Magnetization steps of spins 1 on a cube with a bridging site beside each edge

All 20 sites have spin s = 1. H = Σ J Sᵢ·Sⱼ over 36 bonds:
J = 2 on 1–9, 1–10, 1–11, 2–9, 2–12, 2–13, 3–12, 3–14, 3–15, 4–10, 4–14, 4–16, 5–16, 5–17, 5–18, 6–11, 6–17, 6–19, 7–13, 7–19, 7–20, 8–15, 8–18, 8–20
J = 1 on 1–2, 1–4, 1–6, 2–3, 2–7, 3–4, 3–8, 4–5, 5–6, 5–8, 6–7, 7–8
Bound the lowest energy E(S) of each total spin. With M the total Sᶻ, which M are provably the ground state's in H − hM?

Bounds on E(S) are rounded outwards (lower ones down, upper ones up). Gaps, steps and percentages come from the printed numbers.

The polarized state has E(20) = 12×1 + 24×2 = 60. A magnon Σ uᵢS⁻ᵢ lowers this by ε if εuᵢ = Σⱼ J sⱼ(uᵢ − uⱼ). Here Σⱼ J sⱼ is 9 on {1…8} and 4 on {9…20}, which leads to ε(ε − 4)⁵(ε − 10)(ε − 12)(ε² − 12ε + 16)³(ε² − 14ε + 32)³ = 0. The largest ε is 12. With each spin split into 2s spins 1/2, magnons are bosons whose hard cores and SᶻSᶻ repulsion (J > 0) only raise the energy, so E(20 − k) ≥ 60 − 12k, and ε is the saturation field. A mode with this ε has u = 1 on {1,3,5,7} and −1 on {2,4,6,8}, and 0 elsewhere.

For S = 7, split H − 6M into solvable pieces and their symmetry images, whose minima add up to a lower bound. S(A) sums the spins on the sites A, and a ⊗ b → c gives the sizes of two spins and of their sum. M′ is a piece's own M:
  0.25 S₁·S(9,10) − 0.5M′ is least at 1 ⊗ 2 → 1: 0.25×(−3) − 0.5×1 = −1.25 [24 images]
  0.5 S₁·S(9,10,11) − 1.5M′ is least at 1 ⊗ 3 → 2: 0.5×(−4) − 1.5×2 = −5 [8 images]
  0.5 S(1,2,9)² − M′ is least at spin 0: 0.5×0 − 1×0 = 0 [12 images]
Bonds in several pieces get their full J: 1 + 0.5 + 2×0.25 = 2 on 1–9 (and bonds equivalent by symmetry). The pieces' fields total 1.5 + 3×1 + 3×0.5 = 6 on 1…8; 2×1.5 + 1 + 4×0.5 = 6 on 9…20. Subtract the squares' s(s+1) terms, 36. The sum is −24×1.25 − 8×5 − 36 = −106, so at M = S, E(S) ≥ −106 + 6S.

A moment bound minimizes ⟨H⟩ requiring only ⟨O†O⟩ ≥ 0 for spin polynomials O of a given degree (at degree 3, scalars and vectors on connected sites), and that S² acts as S(S+1) in the moments used. From degree 2 it also uses two facts about a sector's lowest state: ⟨[H, Sᵢ·Sⱼ×Sₖ]⟩ = 0, and ⟨[O, [H, O]]⟩ ≥ 0 for O = Σ c Sᵢ·Sⱼ. At S = 7 the sizes are 10 (<0.1 s), 474 (2 s) and 2080 (13 s) moments. Certified bounds on E(S), with the pieces retuned for each S:
S | multiplets | magnons ≥ | pieces ≥ | degree 1 ≥ | degree 2 ≥ | degree 3 ≥ | trial ≤
19 | 19 | 48.00 | 47.00 | −0.21 | 47.50 | 47.99 | 48.00
18 | 190 | 36.00 | 34.00 | −10.22 | 35.73 | 36.47 | 36.54
17 | 1310 | 24.00 | 21.00 | −19.47 | 24.65 | 25.54 | 25.75
16 | 6935 | 12.00 | 8.00 | −27.98 | 14.26 | 15.25 | 15.56
15 | 29,849 | 0.00 | −2.00 | −35.73 | 4.57 | 5.63 | 6.09
14 | 108,186 | −12.00 | −12.00 | −42.74 | −4.44 | −3.40 | −2.77
13 | 338,010 | −24.00 | −22.00 | −48.99 | −12.75 | −11.87 | −11.16
12 | 925,395 | −36.00 | −32.00 | −54.50 | −20.32 | −19.72 | −19.50
11 | 2,246,465 | −48.00 | −39.50 | −59.25 | −27.07 | −26.00 | −24.91
10 | 4,877,300 | −60.00 | −46.00 | −63.25 | −32.98 | −31.66 | −30.32
9 | 9,528,500 | −72.00 | −52.00 | −66.50 | −38.15 | −36.77 | −35.57
8 | 1.7×10⁷ | −84.00 | −58.00 | −69.01 | −42.67 | −41.29 | −40.49
7 | 2.7×10⁷ | −96.00 | −64.00 | −70.75 | −46.58 | −45.09 | −43.84
6 | 3.9×10⁷ | −108.00 | −68.00 | −71.75 | −49.90 | −48.36 | −47.06
5 | 5.1×10⁷ | −120.00 | −68.00 | −71.94 | −52.60 | −51.24 | −50.10
4 | 5.9×10⁷ | −132.00 | −68.00 | −71.48 | −54.24 | −53.41 | −53.11
3 | 6.1×10⁷ | −144.00 | −68.00 | −71.06 | −53.83 | −52.92 | −51.92
2 | 5.4×10⁷ | −156.00 | −68.00 | −70.73 | −53.43 | −52.44 | −51.09
1 | 3.7×10⁷ | −168.00 | −68.00 | −70.50 | −53.11 | −52.08 | −50.63
0 | 1.3×10⁷ | −180.00 | −68.00 | −70.39 | −52.91 | −51.86 | −50.70

Relative to the spectrum's width, about 60 + 53.11 = 113.11, the worst gaps to the trial energies are 114% for magnons (at S = 0), 19% for pieces (at S = 6), 43% for degree 1 (at S = 19), 2.5% for degree 2 (at S = 6) and 1.3% for degree 3 (at S = 1).

M = S is lowest wherever its trial energy − hS is below the lower bound − hS′ of every other spin S′. That proves these steps below saturation:
  M = 4 between h = 0 and −51.24 + 53.11 = 1.87
  M = 12 between h = −19.5 + 26 = 6.5 and −11.87 + 19.5 = 7.63
  M = 16 between h = 15.56 − 5.63 = 9.93 and 25.54 − 15.56 = 9.98
  M = 17 between h = 25.75 − 15.25 = 10.5 and 36.47 − 25.75 = 10.72
  M = 18 between h = 36.54 − 25.54 = 11 and 48 − 36.54 = 11.46
  M = 19 between h = 48 − 36.47 = 11.53 and 60 − 48 = 12
The widest of these, at 1/5 of the full M, spans 16% of the saturation field. With the upper and lower bounds swapped, the same test shows that S = 0, 1, 2 and 3 are never lowest at any h ≥ 0. The table leaves M = 5, 6, 7, 8, 9, 10, 11, 13, 14 and 15 undecided.